Gap at charge neutrality of a Dirac cone in an oblique superlattice with plane group p2

In the infinite plane, H = σ·p + U + mσz with p = −i∇ and

U = −0.3 C₁ − 0.3 C₂
m = 0.5
C₁ = cos y
C₂ = cos(x − y)

The coordinates are the phases of the reciprocal basis vectors b₁ and b₂, the second anticlockwise of the first, and energies are in units of ħ|b₁| times the cone's velocity. Reciprocal vectors G = (h, j) have integer entries, and |G|² = h² + 0.5hj + 2j². Number the bands in order as …, −1, 1, …, continuing from the bare cones. Bound Δ = min E₁(k) − max E₋₁(k). Γ is the point k = 0.

Bounds, including those on ‖W‖ and |k| below, are rounded outwards (lower ones down, upper ones up). Percentages and bounds on Δ come from the printed numbers.

Term-by-term estimates bound the two entries of W = U + mσz: −0.1 ≤ 0.5 − 0.3 C₁ − 0.3 C₂ ≤ 1.1 and −1.1 ≤ −0.5 − 0.3 C₁ − 0.3 C₂ ≤ 0.1. So ‖W‖ ≤ 1.1.

H has no lowest level, so a truncated matrix A gives no bound by itself. In the window |E| < 0.91, and for |k| ≤ 0.804, an omitted wave keeps a margin d = |G| − 0.804 − 1.1 − 0.91. If every d is positive, the omitted block of H − E has an inverse between ±1/d, even while W is being switched on. So by the Schur complement, with N states kept, bands −1 and 1 lie between levels N/2 and N/2 + 1 of A − R and the same levels of A + R, where R = Σ W|p⟩⟨p|W/d over the omitted states. A bound counts only if it falls inside the window. Where a coarse search puts the edges:

states | least d | E₋₁ at (0, 0), in A | certified | E₁ at (0, 0), in A | certified
22 | (√5 − 0.804) − 2.01 ≈ −0.58 | −0.4603 | no bound | 0.4603 | no bound
46 | (√10 − 0.804) − 2.01 ≈ 0.35 | −0.4592 | [−0.4608, −0.4573] | 0.4592 | [0.4573, 0.4608]
86 | (√20 − 0.804) − 2.01 ≈ 1.66 | −0.45899 | [−0.45899, −0.45898] | 0.45899 | [0.45898, 0.45899]

In A, E₋₁ is too low with 22 or 46 states, and E₁ is too high with 22 or 46 states. The lattice's symmetries, with the spin turned to match, leave 1/2 of the zone, a polygon with corners (4/31, −16/31), (−4/31, 16/31), (19/31, −14/31), (12/31, 14/31) and (12/31, −17/31).

k | bare cones | E₋₁ | E₁
(0, 0) | 0, 0 | [−0.459, −0.458] | [0.458, 0.459]
(1/2, 0) | −0.50, 0.50 | [−0.630, −0.629] | [0.629, 0.630]
(0, 1/2) | −0.71, 0.71 | [−0.741, −0.740] | [0.740, 0.741]
(1/2, −1/2) | −0.79, 0.79 | [−0.787, −0.786] | [0.786, 0.787]
(4/31, −16/31) | −0.72, 0.72 | [−0.747, −0.746] | [0.746, 0.747]
(19/31, −14/31) | −0.80, 0.80 | [−0.782, −0.781] | [0.781, 0.782]

A is affine in k. On a triangle, the top Ritz value of A + R in the centre's states up to band −1 is convex, and so greatest at a corner. Six triangles give E₋₁ ≤ −0.367:

corners | top Ritz value there
(0, 0), (−4/31, 16/31), (6/31, 7/31) | −0.367, −0.702, −0.569
(4/31, −16/31), (0, 0), (12/31, 14/31) | −0.457, −0.433, −0.512
(4/31, −16/31), (19/31, −14/31), (8/31, −1/31) | −0.696, −0.751, −0.415
(4/31, −16/31), (19/31, −14/31), (12/31, −17/31) | −0.716, −0.752, −0.780
(6/31, 7/31), (−4/31, 16/31), (12/31, 14/31) | −0.569, −0.703, −0.751
(8/31, −1/31), (19/31, −14/31), (12/31, 14/31) | −0.500, −0.605, −0.580

For E₁, add to A − R a large multiple of the projector on the centre's states up to band −1. By its rank, the least eigenvalue is still at most the level that bounds E₁. That is concave, and so least at a corner. Six triangles give E₁ ≥ 0.366:

corners | least eigenvalue there
(0, 0), (−4/31, 16/31), (6/31, 7/31) | 0.366, 0.701, 0.569
(4/31, −16/31), (0, 0), (12/31, 14/31) | 0.452, 0.433, 0.507
(4/31, −16/31), (19/31, −14/31), (8/31, −1/31) | 0.696, 0.750, 0.414
(4/31, −16/31), (19/31, −14/31), (12/31, −17/31) | 0.715, 0.751, 0.780
(6/31, 7/31), (−4/31, 16/31), (12/31, 14/31) | 0.569, 0.702, 0.750
(8/31, −1/31), (19/31, −14/31), (12/31, 14/31) | 0.499, 0.601, 0.577

Conversely, E₋₁ ≥ −0.4589869 at Γ and E₁ ≤ 0.4589869 there too, so Δ ≤ 0.9179738. The slack is the distance to that, as a share of its size. Now bisect the worst cell repeatedly, each half keeping its parent's bound if that is better.

triangles | max E₋₁ ≤ | min E₁ ≥ | Δ ≥ | slack | time
6 + 6 | −0.367 | 0.366 | 0.733 | 20% | 0.2 s
24 + 24 | −0.450 | 0.450 | 0.900 | 2.0% | 0.7 s
100 + 100 | −0.4589848 | 0.4589848 | 0.9179696 | 0.00046% | 2.7 s

So 0.9179696 ≤ Δ ≤ 0.9179738. Discarding the cells whose bounds rule them out puts the maximum within 0.0038 of Γ and the minimum within 0.0038 of Γ, up to symmetry.